Weighted clusters for the spin-1/2 ring-exchange model on an eight-coordinated hexagonal net, J = (1, 1), K = 0.1

Spins 1/2 sit on an infinite eight-coordinated hexagonal net. Its 3D cell has six sites (A1 to A6), and A5(0,0,−1) is A5 shifted by (0,0,−1) cells. Each cell's 24 bonds form two symmetry classes:
class 1, J₁ = 1: A1–A5, A1–A5(0,0,−1), A1–A6(−1,0,0), A1–A6(−1,0,−1), A2–A4(0,−1,0), A2–A4(0,−1,−1), A2–A6, A2–A6(0,0,−1), A3–A4, A3–A4(0,0,−1), A3–A5(1,1,0), A3–A5(1,1,−1) (making one-dimensional strands)
class 2, J₂ = 1: A1–A2, A1–A2(0,1,0), A1–A3, A1–A3(−1,0,0), A2–A3, A2–A3(−1,−1,0), A4–A5, A4–A5(0,1,0), A4–A6, A4–A6(−1,0,0), A5–A6, A5–A6(−1,−1,0) (making sheets)
H = Σ J Sᵢ·Sⱼ + K Σ R counts each bond once, with K = 0.1 and ħ = 1. Each cell has a term R on the rings A1–A5(0,0,−1)–A3(−1,−1,0)–A5, A1–A5–A1(0,0,1)–A6(−1,0,0), A1–A6(−1,0,−1)–A2(−1,0,0)–A6(−1,0,0), A2–A4(0,−1,−1)–A3(0,−1,0)–A4(0,−1,0), A2–A4(0,−1,0)–A2(0,0,1)–A6 and A3–A4–A3(0,0,1)–A5(1,1,0). It is the cyclic permutation of the four spins plus its inverse. Bound the ground-state energy per site, e.

Bounds are rounded outwards (lower ones down, upper ones up). Unless stated otherwise, gaps and percentages come from the printed numbers.

Let c₁, c₂ be the means of ⟨S·S⟩ over each class and r that of ⟨R⟩ over the rings. Then e = 2c₁ + 2c₂ + 0.1 r. One bond has S·S = −3/4, 1/4 at total spin 0, 1, with levels −0.75, 0.25. R lies between −2 and 2. Term by term, e ≥ −4 × 0.75 − 0.2 = −3.2000.

Any state bounds e from above. These repeat a unit along the given cell vectors, perhaps with commuting or disjoint gates on top, so that interval arithmetic can evaluate them on the infinite lattice.
optimized unit | repeated by | e ≤
18 unentangled spins | (2,1,0) (1,2,0) (0,0,1) | −0.75 + 10⁻⁶
one 16-site and one 2-site cluster | (2,1,0) (1,2,0) (0,0,1) | −0.8092
one 16-site and one 2-site cluster joined by three 4-site and two 3-site gates | (2,1,0) (1,2,0) (0,0,1) | −0.8348

For Anderson's cluster bound, spread one cell's total couplings, 12 for c₁, 12 for c₂ and 0.6 for r, over the matching terms in a cluster, to make an operator W. Averaged over its symmetry copies, ⟨W⟩ = 6e in the ground state, so e ≥ λ/6 for its lowest eigenvalue λ. The weights can be tuned, and other terms added with weights that cancel over equivalent places, since neither changes that average. These are six of 50 clusters tried with tuned weights, each the best trade-off of bound and simplicity in its size range, except IV, picked as a weaker contrast:
I, A1 with four of its eight neighbours and two further sites: A1, A2, A3(−1,0,0), A3, A2(0,1,0), A4, A4(0,0,−1)
II, a square with five of its 19 neighbours: A1, A3, A4, A2(0,1,0), A4(0,0,−1), A2, A3(−1,0,0), A6(0,1,0), A5(1,1,0)
III, A1 with its eight neighbours and two further sites: A1, A2, A3(−1,0,0), A3, A2(0,1,0), A4, A4(0,0,−1), A5, A5(0,0,−1), A6(−1,0,0), A6(−1,0,−1)
IV, a class-2 triangle with nine of its 18 neighbours: A1, A2, A3, A1(1,0,0), A2(0,1,0), A3(−1,−1,0), A4, A5, A6, A4(0,0,−1), A5(0,0,−1), A6(0,0,−1)
V, A1 with its eight neighbours and four further sites: A1, A2, A3(−1,0,0), A3, A2(0,1,0), A4, A4(0,0,−1), A5, A5(0,0,−1), A6(−1,0,0), A6(−1,0,−1), A1(0,0,1), A1(0,0,−1)
VI, A1 with its eight neighbours and six further sites: A1, A2, A3(−1,0,0), A3, A2(0,1,0), A4, A4(0,0,−1), A2(−1,0,0), A3(−1,−1,0), A5, A5(0,0,−1), A6(−1,0,0), A6(−1,0,−1), A1(0,0,1), A1(0,0,−1)

The table has certified lower bounds on e, with the number of free weights in brackets. The gap is from a row's best bound to the best trial state's energy, relative to 0.8598, that state's depth below the infinite-temperature energy 0.025.
cluster | sites | bonds by class | equal weights | tuned weights | added pair terms | added four-site terms | gap | seconds
I | 7 | 4+6 | −1.2218 | −1.1678 (2) | none free | none free | 39% | <0.1
II | 9 | 6+6 | −1.2108 | −1.1179 (4) | −1.1169 (8) | −1.1126 (29) | 32% | 0.5
III | 11 | 8+10 | −1.2255 | −1.0879 (4) | −1.0717 (8) | −1.0577 (25) | 26% | 0.8
IV | 12 | 12+12 | −1.1590 | −1.1189 (3) | none free | −1.1155 (9) | 33% | 0.9
V | 13 | 12+10 | −1.2517 | −1.0328 (6) | −1.0122 (14) | not run | 21% | 2
VI | 15 | 16+12 | −1.2473 | −1.0266 (9) | −1.0021 (22) | not run | 19% | 16
On VI, tuned weights close 54% of the gap from −1.2473 and added pair terms 5.9%. The 11 sites of III beat the 12 of IV by 0.0578.

Number the sites of V from 1 to 13. Each row's terms share its weight evenly.
for | terms | equal weight | mean in a ground state of that W | tuned weight
c₁ | 1–8, 1–9, 1–10, 1–11 | 4 | −0.280 | 10.039
c₁ | 4–6, 4–7, 5–6, 5–7 | 4 | −0.242 | 0.649
c₁ | 8–12, 9–13, 10–12, 11–13 | 4 | −0.452 | 1.312
c₂ | 1–2, 1–3 | 2.4 | 0.027 | 4.673
c₂ | 1–4, 1–5 | 2.4 | −0.279 | 4.942
c₂ | 2–4, 3–5 | 2.4 | −0.396 | 2.464
c₂ | 6–8, 6–10, 7–9, 7–11 | 4.8 | −0.431 | −0.079
r | 1–8–12–10, 13–9–1–11 | 0.4 | 0.162 | 0.554
r | 5–7–4–6 | 0.2 | −0.268 | 0.046
Equal weights let c₂ be −0.431 on 6–8 but 0.027 on the equivalent 1–2. Tuning gives these two terms the weights −0.020 and 2.3, and both means become −0.184 in a mixture of the tuned W's lowest states. For total Sᶻ = 1/2, 3/2, 5/2, 7/2, 9/2, W's lowest levels are −6.1967, −6.1967, −6.1967, −5.9986, −5.6634, and no other sector goes below the least of them. With these rounded weights, interval Cholesky factorization proves W ≥ −6.1968, so e ≥ −1.0328.

That optimum still tells apart operators that the lattice makes equivalent. Added terms equalize the sets (a), (b) and (c) in turn, each the best of up to four tried, using four of the eight further free weights.
set | added terms | mean just before its turn | weight
(a) | S·S on 2–6, 2–7, 3–6, 3–7 | 0.060 | −2.08
(a) | S·S on 4–8, 4–9, 5–10, 5–11 | 0.141 | 2.08
(b) | S·S on 1–6, 1–7 | 0.106 | −0.98
(b) | S·S on 2–8, 2–9, 3–10, 3–11 | 0.134 | 1.13
(b) | S·S on 6–12, 7–13 | 0.071 | −0.15
(c) | S·S on 4–5 | 0.231 | −1.79
(c) | S·S on 8–10, 9–11 | 0.249 | 1.79
The nine earlier weights are now 10.34, 0.42, 1.24, 5.34, 4.63, 1.49, 0.54, 0.55, 0.05. With this rounding, W ≥ −6.0845, so e ≥ −1.0141, a gain of 0.0187. With unrounded weights, the three steps bring 66%, 19% and 15% of the gain. The table's −1.0122 comes from a separate certificate, with all 14 free weights tuned to seven decimals.

The best lower bound is the table's entry for VI with added pair terms, whose certificate isn't printed. So −1.0021 ≤ e ≤ −0.8348, which is 0.0848 to 0.2521 below the unentangled state's −0.75. Diagonalizing 18 sites with periods (1,1,−1) (1,0,1) (0,1,1) gives an uncertified −0.7385, which the upper bound rules out for the infinite lattice.
uncertified mean | optimum of cluster VI | best trial state | difference × coefficient in e
c₁ | −0.3197 | −0.2621 | 0.1152
c₂ | −0.1784 | −0.1560 | 0.0448
r | −0.0591 | 0.0130 | 0.0072
The last column adds up to 0.1672, which differs from cluster VI's gap of 0.1673 owing to rounding.

Retuning cluster V, without added terms, at other values of K gives these bounds, beside its uncertified means:
K | e ≥ | c₁ | c₂ | r
−0.5 | −1.4338 | −0.29 | −0.13 | 1.17
−0.3 | −1.2197 | −0.32 | −0.15 | 0.96
−0.1 | −1.0722 | −0.34 | −0.17 | 0.51
0.3 | −1.1649 | −0.27 | −0.16 | −1.00
0.5 | −1.3966 | −0.24 | −0.13 | −1.30
0.9 | −1.9576 | −0.22 | −0.11 | −1.44
Used as a trial state at another K, the original ground state has energy e + (r)(K − 0.1), which can't be below that row's bound. Since e ≤ −0.8348, K = 0.9 gives r ≥ (−1.9576 + 0.8348)/0.8 ≥ −1.404 and K = −0.3 gives r ≤ (−1.2197 + 0.8348)/(−0.4) ≤ 0.963.